Certified correlations of the spin-1 Heisenberg ladder with unequal diagonals

Each cell n ∈ ℤ has spins aₙ and bₙ of length 1 (ħ = 1), and

H = Σₙ [−aₙ·aₙ₊₁ − bₙ·bₙ₊₁ + aₙ·bₙ + 2 aₙ·bₙ₊₁ + 0.5 bₙ·aₙ₊₁].

Bound the mean of O = aₙ·bₙ₊₁, averaged over n, in every ground state, and then other correlations.

Bounds are rounded outwards (lower ones down, upper ones up). Widths come from the printed bounds.

The spectrum of O runs from −2 to 1. A matrix-product state of bond dimension χ = 48 has energy at most U = −6.4177 per cell. A ground state of H is a trial state for H + tΣₙO, so if that operator's energy is at least L(t), then t⟨O⟩ ≥ L(t) − U.

For t = 2, that operator is the sum of the translates of

K = −a₁·a₂ − b₁·b₂ + a₂·b₂ + 4 a₁·b₂ − 0.5 b₁·a₂ + b₂·a₃.

The lowest sectors of K begin at −10.000 for total spin 1, −10.0121 for 2 and −9.841 for 3. So ⟨O⟩ ≥ (−10.013 + 6.4177)/2 ≥ −1.798.

For t = −2, take

K = −0.9 a₁·a₂ − 0.1 a₂·a₃ − b₁·b₂ + 0.3 a₁·b₁ + 0.7 a₂·b₂ + 0.15 b₁·a₂ + 0.35 b₂·a₃.

The lowest sectors of K begin at −3.581 for total spin 0, −4.0783 for 1 and −3.621 for 2. So ⟨O⟩ ≤ (−4.079 + 6.4177)/(−2) ≤ −1.169.

Averaged over translations, any state's density matrix on the consecutive sites a₁, b₁, a₂, b₂, a₃, b₃, a₄ (written a₁…a₄) has equal marginals on its first and last five spins. Minimizing the energy over all such matrices, at round values of t picked with hindsight from the optimization below, gives:

t | L(t) | ⟨O⟩
−5 | −4.259 | ≤ −0.431
−2 | −4.003 | ≤ −1.207
−1 | −5.219 | ≤ −1.198
1 | −8.155 | ≥ −1.738
2 | −9.784 | ≥ −1.684
5 | −15.082 | ≥ −1.733

With t optimized for each side, and shown rounded, the interval closes as follows. Each row rests on separate certificates, which are not printed. Widths are fractions of the operator's spectral range.

best cluster tried of each length, by L(0) | L(0) | best t (lower, upper) | ⟨O⟩ | width | time
a₁…b₂ | −7.378 | 10.7, −2.67 | −1.946 to −1.142 | 27% | 0.05 s
a₁…a₃ | −6.797 | 3.37, −1.98 | −1.765 to −1.169 | 20% | 0.1 s
a₁…b₃ | −6.797 | 3.37, −1.98 | −1.765 to −1.169 | 20% | 0.2 s
a₁…a₄ | −6.623 | 2.15, −1.486 | −1.683 to −1.224 | 15% | 0.8 s

Without any U, a₁…a₄ allows −2 to 1; with U = −5.49999 (χ = 1), −1.905 to −0.806; with U = −5.884 (χ = 2), −1.840 to −0.954; with U = −6.286 (χ = 4), −1.735 to −1.144; with U = −6.377 (χ = 8), −1.701 to −1.197.

The same method bounds other means. The last two columns, from the density matrix that gives L(0) and from the trial state, are uncertified.

operator | spectral range | proved on a₁…a₄ | width | at L(0) | trial state
aₙ·aₙ₊₁ | 3 | 0.803 to 1 | 6.6% | 0.948 | 0.916
aₙ·bₙ | 3 | −1.482 to −0.942 | 18% | −1.239 | −1.213
aₙ·bₙ₊₁ | 3 | −1.683 to −1.224 | 15% | −1.475 | −1.444
bₙ·aₙ₊₁ | 3 | −1.356 to −0.727 | 21% | −1.076 | −0.968
(aₙ·bₙ)² | 3 | 1.879 to 2.678 | 27% | 2.260 | 2.226
(bₙ·aₙ₊₁)² | 3 | 1.691 to 2.477 | 26% | 2.074 | 1.961
bₙ·aₙ₊₂ | 3 | −1.298 to −0.573 | 24% | −1.032 | −0.761
aₙ·aₙ₊₂ | 3 | 0.659 to 1 | 11% | 0.925 | 0.796
aₙ·bₙ₊₂ | 3 | −1.298 to −0.721 | 19% | −1.032 | −0.926

These averages over n have consequences. The spins aₙ and bₙ₊₁ are entangled for at least some n, as −1.224 < −1, the limit for separable states.